A one-dimensional cluster A₂B₂ with contact forces

The real line holds two bosons A of mass 2 and two bosons B of mass 5. H = Σpᵢ²/2mᵢ + Σgᵢⱼδ(xᵢ − xⱼ) over six pairs (ħ = 1), where g(AA) = −1, g(AB) = −1 and g(BB) = −3. Is A₂B₂ stable, and where is the bottom E of its spectrum?

Decimal bounds, including those on the margin of stability, are rounded outwards (lower ones down, upper ones up). Percentages come from the printed bounds.

A pair of reduced mass μ has the cusp exp(−κ|x|), with κ = −μg: κ(AA) = 1 × 1 = 1, κ(AB) = 1 × 10/7 = 10/7 and κ(BB) = 3 × 5/2 = 15/2. So A₂ is bound at −½ × 1 × 1 = −1/2, AB is bound at −½ × 10/7 × 1 = −5/7 and B₂ is bound at −½ × 15/2 × 3 = −45/4.

Hall–Post: the internal kinetic energy is the sum of the pairs' relative ones with weights (mᵢ + mⱼ)/14, and each weight divides that pair's energy. That gives E ≥ −(1/2)/(2/7) − 4 × (5/7)/(1/2) − (45/4)/(5/7) = −325/14 ≥ −23.2143.

Barta: E is at least the least Hψ/ψ of any positive ψ. The product ψ of the six cusps cancels every δ, and decays in each gap at the rate a = Σκ of the pairs spanning it. With vᵢ = −∂ᵢ ln ψ/mᵢ, the four orderings up to reflection have
ordering | a | v | Hψ/ψ = −Σ½mv² | probability
AABB | 27/7, 40/7, 145/14 | −27/14, −13/14, −13/14, 29/14 | −729/196 − 169/196 − 845/392 − 4205/392 = −489/28 | 0.4401
ABAB | 27/7, 159/14, 145/14 | −27/14, −3/2, 1/2, 29/14 | −729/196 − 45/8 − 1/4 − 4205/392 = −569/28 | 0.2214
ABBA | 27/7, 159/14, 27/7 | −27/14, −3/2, 3/2, 27/14 | −729/196 − 45/8 − 45/8 − 729/196 = −3663/196 | 0.2973
BAAB | 145/14, 159/14, 145/14 | −29/14, −1/2, 1/2, 29/14 | −4205/392 − 1/4 − 1/4 − 4205/392 = −4303/196 | 0.0412
The least value, in BAAB, proves E ≥ −4303/196 ≥ −21.9541. The probabilities go as 1/Πa, halved for ABBA and BAAB with no separate mirror image, and averaging with their unrounded values gives E ≤ −18.6460.

The v need not be a gradient. Squaring ∂ᵢ + mᵢvᵢ proves E ≥ −max Σ½mv² whenever the separation speeds of two neighbours, before and after their exchange, add up to at least −2g: 2 for AA, 2 for AB and 6 for BB. The optimum rounds to this, with v reversed and negated in mirror images.
ordering | v | Σ½mv²
AABB | −2.07, −1.07, −0.87, 2.13 | 18.6643
ABAB | −1.97, −1.38, 0.42, 1.99 | 18.71855
ABBA | −1.93, −1.5, 1.5, 1.93 | 18.6998
BAAB | −1.91, −0.5, 0.5, 1.91 | 18.7405
In AABB, for instance, AA has 2 × 1 = 2, AB has 0.2 + 1.8 = 2 with ABAB and BB has 2 × 3 = 6. Hence E ≥ −18.7405.

For an upper bound, let the rate in a gap depend freely on the two groups that it separates: a = 4 for A–AB₂, 10.4 for B–A₂B, 6.1 for A₂–B₂ and 11.3 for AB–AB.
ordering | probability, rounded to sum to 1 | v | Σ½mv² | contacts Σga
AABB | 0.4264 | −2, −1.05, −0.86, 2.08 | 17.77 | −4 − 6.1 − 31.2 = −41.3
ABAB | 0.2302 | −2, −1.46, 0.45, 2.08 | 20.35 | −4 − 11.3 − 10.4 = −25.7
ABBA | 0.2992 | −2, −1.46, 1.46, 2 | 18.66 | −4 − 33.9 − 4 = −41.9
BAAB | 0.0442 | −2.08, −0.45, 0.45, 2.08 | 22.04 | −10.4 − 11.3 − 10.4 = −32.1
The unrounded entries give E ≤ −18.6650, and sums of 3, 8 and 24 such functions, with identical particles told apart and then symmetrized, give −18.6697, −18.6750 and −18.6769 (1.0 s).

Against E ≤ −18.6769, relative gaps are 24% for Hall–Post, 18% for Barta and 0.080% for the unrounded v, whose bound is −18.6918 (10 ms). Uncertified, the optimum's multipliers (and the trial state) give probability 0.407 (0.417) to AABB, 0.306 (0.305) to ABBA and 0.237 (0.232) to ABAB, the trial state's three likeliest orderings, while ⟨δ⟩ is 2.21 (2.19) for AA, 2.93 (2.93) for AB and 7.82 (7.81) for BB.

The same bound on the fragments gives thresholds of at least −14.0260 for A + AB₂, −47/4 for A₂ + B₂, at least −2.5728 for B + A₂B and −10/7 for AB + AB. So A₂B₂ is stable, by at least 4.6509, or about 25% of |E|.